Ground-state bootstrap of an anharmonic well in a magnetic field

A spinless particle of unit mass and charge moves in ℝ², with ħ = 1, in a uniform field B = 2 across the plane. H = ½(p − A)² + V, with A = ½B(−y, x) and
  V = x² + x⁴ + 0.5y² + 0.25y⁴ + 0.5x + 0.5x³.
Bound the ground energy E₀ on both sides.

Bounds, including those on V and trial energies, are rounded outwards (lower ones down, upper ones up). Widths, growth factors and percentages come from the printed numbers, and keep two significant digits.

Expanded,
  H = 0.5p_x² + 0.5p_y² − xp_y + yp_x + x⁴ + 0.25y⁴ + 0.5x³ + 1.5x² + y² + 0.5x.
Means are averaged over the symmetry y → −y with complex conjugation. The equations of motion are
  i[H, x] = p_x + y
  i[H, y] = p_y − x
  i[H, p_x] = p_y − 4x³ − 1.5x² − 3x − 0.5
  i[H, p_y] = −p_x − y³ − 2y
and stationarity gives
  O = y: ⟨p_y⟩ − ⟨x⟩ = 0
  O = p_x: ⟨p_y⟩ − 4⟨x³⟩ − 1.5⟨x²⟩ − 3⟨x⟩ − 0.5 = 0
  O = xy: ⟨xp_y⟩ + ⟨yp_x⟩ − ⟨x²⟩ + ⟨y²⟩ = 0
  O = xp_x: ⟨p_x²⟩ + ⟨xp_y⟩ + ⟨yp_x⟩ − 4⟨x⁴⟩ − 1.5⟨x³⟩ − 3⟨x²⟩ − 0.5⟨x⟩ = 0
  O = yp_y: ⟨p_y²⟩ − ⟨xp_y⟩ − ⟨yp_x⟩ − ⟨y⁴⟩ − 2⟨y²⟩ = 0
No operator lowers the ground energy, so ⟨O†[H, O]⟩ ≥ 0:
  O = x − iy: −⟨xp_y⟩ + ⟨yp_x⟩ + ⟨x²⟩ + ⟨y²⟩ + 1 ≥ 0
  O = p_x + ip_y: −⟨p_x²⟩ − ⟨p_y²⟩ + 4⟨x³p_y⟩ − ⟨y³p_x⟩ + 1.5⟨x²p_y⟩ + 3⟨xp_y⟩ − 2⟨yp_x⟩ + 0.5⟨p_y⟩ + 6⟨x²⟩ + 1.5⟨y²⟩ + 1.5⟨x⟩ + 2.5 ≥ 0
  O = p_x − ip_y: ⟨p_x²⟩ + ⟨p_y²⟩ − 4⟨x³p_y⟩ + ⟨y³p_x⟩ − 1.5⟨x²p_y⟩ − 3⟨xp_y⟩ + 2⟨yp_x⟩ − 0.5⟨p_y⟩ + 6⟨x²⟩ + 1.5⟨y²⟩ + 1.5⟨x⟩ + 2.5 ≥ 0
  O = p_x − ix: −⟨p_x²⟩ + ⟨xp_y⟩ − ⟨yp_x⟩ − 4⟨x⁴⟩ − 1.5⟨x³⟩ + 3⟨x²⟩ + ⟨x⟩ + 2 ≥ 0
  O = p_y − iy: −⟨p_y²⟩ + ⟨xp_y⟩ − ⟨yp_x⟩ − ⟨y⁴⟩ − 0.5⟨y²⟩ + 1.5 ≥ 0

The lowest Landau level and V ≥ −0.067, which a sum of squares proves, give E₀ ≥ 0.933. With mixed moments, H equals 1.58 + v†Gv, where the positive pivots of G's Gaussian elimination show that it is a sum of squares:
  v = (p_y, ip_x, y², x², iy, x, 1), G = [0.5, −0.288, 0, 0, −0.762, −0.5, 0; −0.288, 0.5, 0, −0.054, 0.5, 0.954, 0.136; 0, 0, 0.25, 0, 0, 0, −0.0881; 0, −0.054, 0, 1, −0.01, 0.25, −0.231; −0.762, 0.5, 0, −0.01, 1.1762, 0.885, 0.025; −0.5, 0.954, 0, 0.25, 0.885, 1.962, 0.196; 0, 0.136, −0.0881, −0.231, 0.025, 0.196, 0.136], pivots ≈ 0.50, 0.33, 0.25, 0.99, 0.0037, 0.0050, 0.0055
So E₀ ≥ 1.58.

By themselves, squares O†O with O above weight 2 add nothing, since their leading terms can't cancel. They count in the rows that impose both ⟨O†O⟩ ≥ 0 and ⟨O†[H, O]⟩ ≥ 0. The weights are 1 for x and y and 2 for each momentum. The table has the least and greatest ⟨H⟩ that the constraints allow, for all O up to a weight, from exactly checked semidefinite duals. The width between them is relative to E₀ − min V ≈ 1.80.

constraints | free moments | lower | upper | width | seconds
squares only | 16 | 1.58 | none | — | 0.02
both, weight 2 | 13 | 1.58 | 2.01 | 0.24 | 0.05
both, weight 3 | 27 | 1.73580 | 1.7459 | 0.0056 | 0.1
both, weight 4 | 43 | 1.7364464 | 1.736510 | 3.5×10⁻⁵ | 0.5
both, weight 5 | 70 | 1.73644875 | 1.73644882 | 3.9×10⁻⁸ | 3

A trial state with 46 oscillator states a mode gives E₀ ≤ 1.73644876. With constraints left out at weight 3, each bound's distance from the opposite end of the best interval, [1.73644875, 1.73644876], grows by the factor in brackets:

restriction | lower | upper
momenta appear in no product | 1.7316 (×7.5) | 2.01 (×29)
no O above weight 2 mixes variables | 1.7351 (×2.1) | 1.748 (×1.2)
⟨O†[H, O]⟩ ≥ 0 only to weight 2, stationarity kept | 1.58 (×240) | 2.01 (×29)
⟨O†O⟩ only to weight 2 | 1.60 (×210) | 2.01 (×29)

With ⟨H⟩ at most the trial state's energy, the constraints bound other means, beside uncertified values.

mean of | certified at weight 3 | an optimum with squares only
L = xp_y − yp_x | [0.0561, 0.0585] | 0.052
x² + y² | [0.5596, 0.5623] | 0.63
x | [−0.1905, −0.1874] | −0.18
x² − y² | [−0.0695, −0.0660] | −0.076
(x² + y²)² | [0.6064, 0.6130] | 0.43

The trial states (x + iy)ᵐ exp(−(x² + y²)/4v) have energies
  m = 0: 0.25/v + 2.5v + 3.75v² ≤ 1.858 at v = 0.24
  m = 1: 0.5/v − 1 + 5v + 11.25v² ≤ 2.918 at v = 0.22
At B = 0, weight 3 and a trial state put the ground energy in [1.4684, 1.4695], so the diamagnetic shift is in [0.26694, 0.26805]. Keeping the zero-field state adds B²⟨x² + y²⟩/8 ≈ 0.3131, which is 17% above the shift's upper bound. In other fields, at weight 3:

B | E₀ | ⟨xp_y − yp_x⟩
1 | [1.538, 1.552] | [0.0263, 0.0360]
3 | [2.0317, 2.0388] | [0.081, 0.093]
4 | [2.3953, 2.4002] | [0.107, 0.120]